Barta and Temple with polynomials for a linear-plus-quadratic potential in a ball

(a) A particle in the unit ball, with ψ = 0 on the boundary, has H = −∇² + V with V = 12r + 4r² (ħ²/2m = 1). E₀ is its lowest energy with angular momentum ℓ = 1. Enclose E₀.
(b) As in (a), with V = 12r + 8r².
(c) As in (a), with V = 12r + 12r².

Bounds are rounded outwards (lower ones down, upper ones up), the second level without V is rounded down, and energy variances are rounded up. Gaps and percentages come from the rounded numbers as printed.

(a) Writing ψ = rYf(r), with Y a spherical harmonic, makes f a radial function in 5 dimensions, with ∇²f = f″ + 4f′/r and weight r⁴.

If f > 0 inside, Barta's inequality gives E₀ ≥ inf U, where U = Hf/f.

For f = (1 − r)(1 − 2r/3) = 1 − 5r/3 + 2r²/3, Hf = 20/(3r) − 20/3 + 12r − 16r² + 4r³/3 + 8r⁴/3, and
  r(3 − 2r)(U − 215/8) = 20 − 645r/8 + 359r²/4 − 12r³ − 8r⁴ = (r − 1/2)²[(1 − r)(28 + 8r) + 439/32] + (961/32)(r − 35/62)² ≥ 0
so E₀ ≥ 215/8 = 26.875.

Without V the second level of this sector is j² > 59, with j the second zero of the Bessel function of order 3/2. As
  V = 12r + 4r² ≥ 0
H's second level is E₁ ≥ 59 = ρ. If E₁ ≥ ρ, then (H − E₀)(H − ρ) ≥ 0, so a state of mean energy η < ρ and variance σ² gives Temple's bounds η − σ²/(ρ − η) ≤ E₀ ≤ η.

For f = 1 − r − r²/2 + r³/2, (H − 29)f = 4/r − 24 + 32r + 13r²/2 − 49r³/2 + 4r⁴ + 2r⁵. Averaging over the normalized measure, ⟨rⁿ⟩ = 5/(n + 5). Then
  ‖f‖² = ⟨1 − 2r + 2r³ − 3r⁴/4 − r⁵/2 + r⁶/4⟩ = 1 − 5/3 + 5/4 − 5/12 − 1/4 + 5/44 = 1/33
  (f, (H − 29)f) = ⟨4/r − 28 + 54r − 23r²/2 − 59r³ + 165r⁴/4 + 27r⁵/2 − 65r⁶/4 + r⁷ + r⁸⟩ = 5 − 28 + 45 − 115/14 − 295/8 + 275/12 + 27/4 − 325/44 + 5/12 + 5/13 = −185/24024
  ‖(H − 29)f‖² = ⟨16/r² − 192/r + 832 − 1484r + 516r² + 1624r³ − 6807r⁴/4 − 317r⁵/2 + 3121r⁶/4 − 170r⁷ − 82r⁸ + 16r⁹ + 4r¹⁰⟩ = 80/3 − 240 + 832 − 3710/3 + 2580/7 + 1015 − 11345/12 − 317/4 + 15605/44 − 425/6 − 410/13 + 40/7 + 4/3 = 2879/12012
so η = 29 + (−185/24024)/(1/33) = 20927/728 and σ² = (2879/12012)/(1/33) − (185/728)² < 7.85. Thus E₀ ≥ 20927/728 − 7.85/(59 − 20927/728) > 28.486.

So 28.486 ≤ E₀ ≤ 28.746, a gap of 1.3% of the kinetic energy (20.4). Numerically (uncertified) E₀ ≈ 28.6175. On the same scale the lower bounds 26.875 and 28.486 miss it by 8.5% and 0.64%, and the upper by 0.63%.

(b) For f = (1 − r)(1 − 2r/3) = 1 − 5r/3 + 2r²/3, Hf = 20/(3r) − 20/3 + 12r − 12r² − 16r³/3 + 16r⁴/3, and
  r(3 − 2r)(U − 28) = 20 − 84r + 92r² − 16r⁴ = (r − 1/2)²[(1 − r)(32 + 16r) + 48] ≥ 0
so E₀ ≥ 28.

As
  V = 12r + 8r² ≥ 0
H's second level is E₁ ≥ 59 = ρ.

For f = 1 − r − r²/2 + r³/2, (H − 30)f = 4/r − 25 + 33r + 11r² − 29r³ + 2r⁴ + 4r⁵. Averaging over the normalized measure, ⟨rⁿ⟩ = 5/(n + 5). Then
  ‖f‖² = ⟨1 − 2r + 2r³ − 3r⁴/4 − r⁵/2 + r⁶/4⟩ = 1 − 5/3 + 5/4 − 5/12 − 1/4 + 5/44 = 1/33
  (f, (H − 30)f) = ⟨4/r − 29 + 56r − 15r²/2 − 69r³ + 42r⁴ + 22r⁵ − 39r⁶/2 − r⁷ + 2r⁸⟩ = 5 − 29 + 140/3 − 75/14 − 345/8 + 70/3 + 11 − 195/22 − 5/12 + 10/13 = 163/24024
  ‖(H − 30)f‖² = ⟨16/r² − 200/r + 889 − 1562r + 307r² + 2192r³ − 1861r⁴ − 706r⁵ + 1149r⁶ − 28r⁷ − 228r⁸ + 16r⁹ + 16r¹⁰⟩ = 80/3 − 250 + 889 − 3905/3 + 1535/7 + 1370 − 9305/9 − 353 + 5745/11 − 35/3 − 1140/13 + 40/7 + 16/3 = 461/1287
so η = 30 + (163/24024)/(1/33) = 22003/728 and σ² = (461/1287)/(1/33) − (163/728)² < 11.8. Thus E₀ ≥ 22003/728 − 11.8/(59 − 22003/728) > 29.81.

So 29.81 ≤ E₀ ≤ 30.23, a gap of 2.0% of the kinetic energy (20.5). Numerically (uncertified) E₀ ≈ 30.008. On the same scale the lower bounds 28.00 and 29.81 miss it by 9.8% and 0.97%, and the upper by 1.1%.

(c) For f = (1 − r)(1 − 2r/3) = 1 − 5r/3 + 2r²/3, Hf = 20/(3r) − 20/3 + 12r − 8r² − 12r³ + 8r⁴, and
  r(3 − 2r)(U − 173/6) = 20 − 173r/2 + 281r²/3 + 12r³ − 24r⁴ = (r − 1/2)²[(1 − r)(36 + 24r) + 205/8] + (625/24)(r − 21/50)² ≥ 0
so E₀ ≥ 173/6 > 28.83.

As
  V = 12r + 12r² ≥ 0
H's second level is E₁ ≥ 59 = ρ.

For f = 1 − r − r²/2 + r³/2, (H − 32)f = 4/r − 27 + 35r + 16r² − 34r³ + 6r⁵. Averaging over the normalized measure, ⟨rⁿ⟩ = 5/(n + 5). Then
  ‖f‖² = ⟨1 − 2r + 2r³ − 3r⁴/4 − r⁵/2 + r⁶/4⟩ = 1 − 5/3 + 5/4 − 5/12 − 1/4 + 5/44 = 1/33
  (f, (H − 32)f) = ⟨4/r − 31 + 60r − 7r²/2 − 81r³ + 87r⁴/2 + 31r⁵ − 23r⁶ − 3r⁷ + 3r⁸⟩ = 5 − 31 + 50 − 5/2 − 405/8 + 145/6 + 31/2 − 115/11 − 5/4 + 15/13 = −31/3432
  ‖(H − 32)f‖² = ⟨16/r² − 216/r + 1009 − 1762r + 89r² + 2956r³ − 2076r⁴ − 1412r⁵ + 1576r⁶ + 192r⁷ − 408r⁸ + 36r¹⁰⟩ = 80/3 − 270 + 1009 − 4405/3 + 445/7 + 3695/2 − 3460/3 − 706 + 7880/11 + 80 − 2040/13 + 12 = 1025/2002
so η = 32 + (−31/3432)/(1/33) = 3297/104 and σ² = (1025/2002)/(1/33) − (31/104)² < 16.9. Thus E₀ ≥ 3297/104 − 16.9/(59 − 3297/104) > 31.08.

So 31.08 ≤ E₀ ≤ 31.71, a gap of 3.1% of the kinetic energy (20.6). Numerically (uncertified) E₀ ≈ 31.373. On the same scale the lower bounds 28.83 and 31.08 miss it by 12% and 1.4%, and the upper by 1.6%.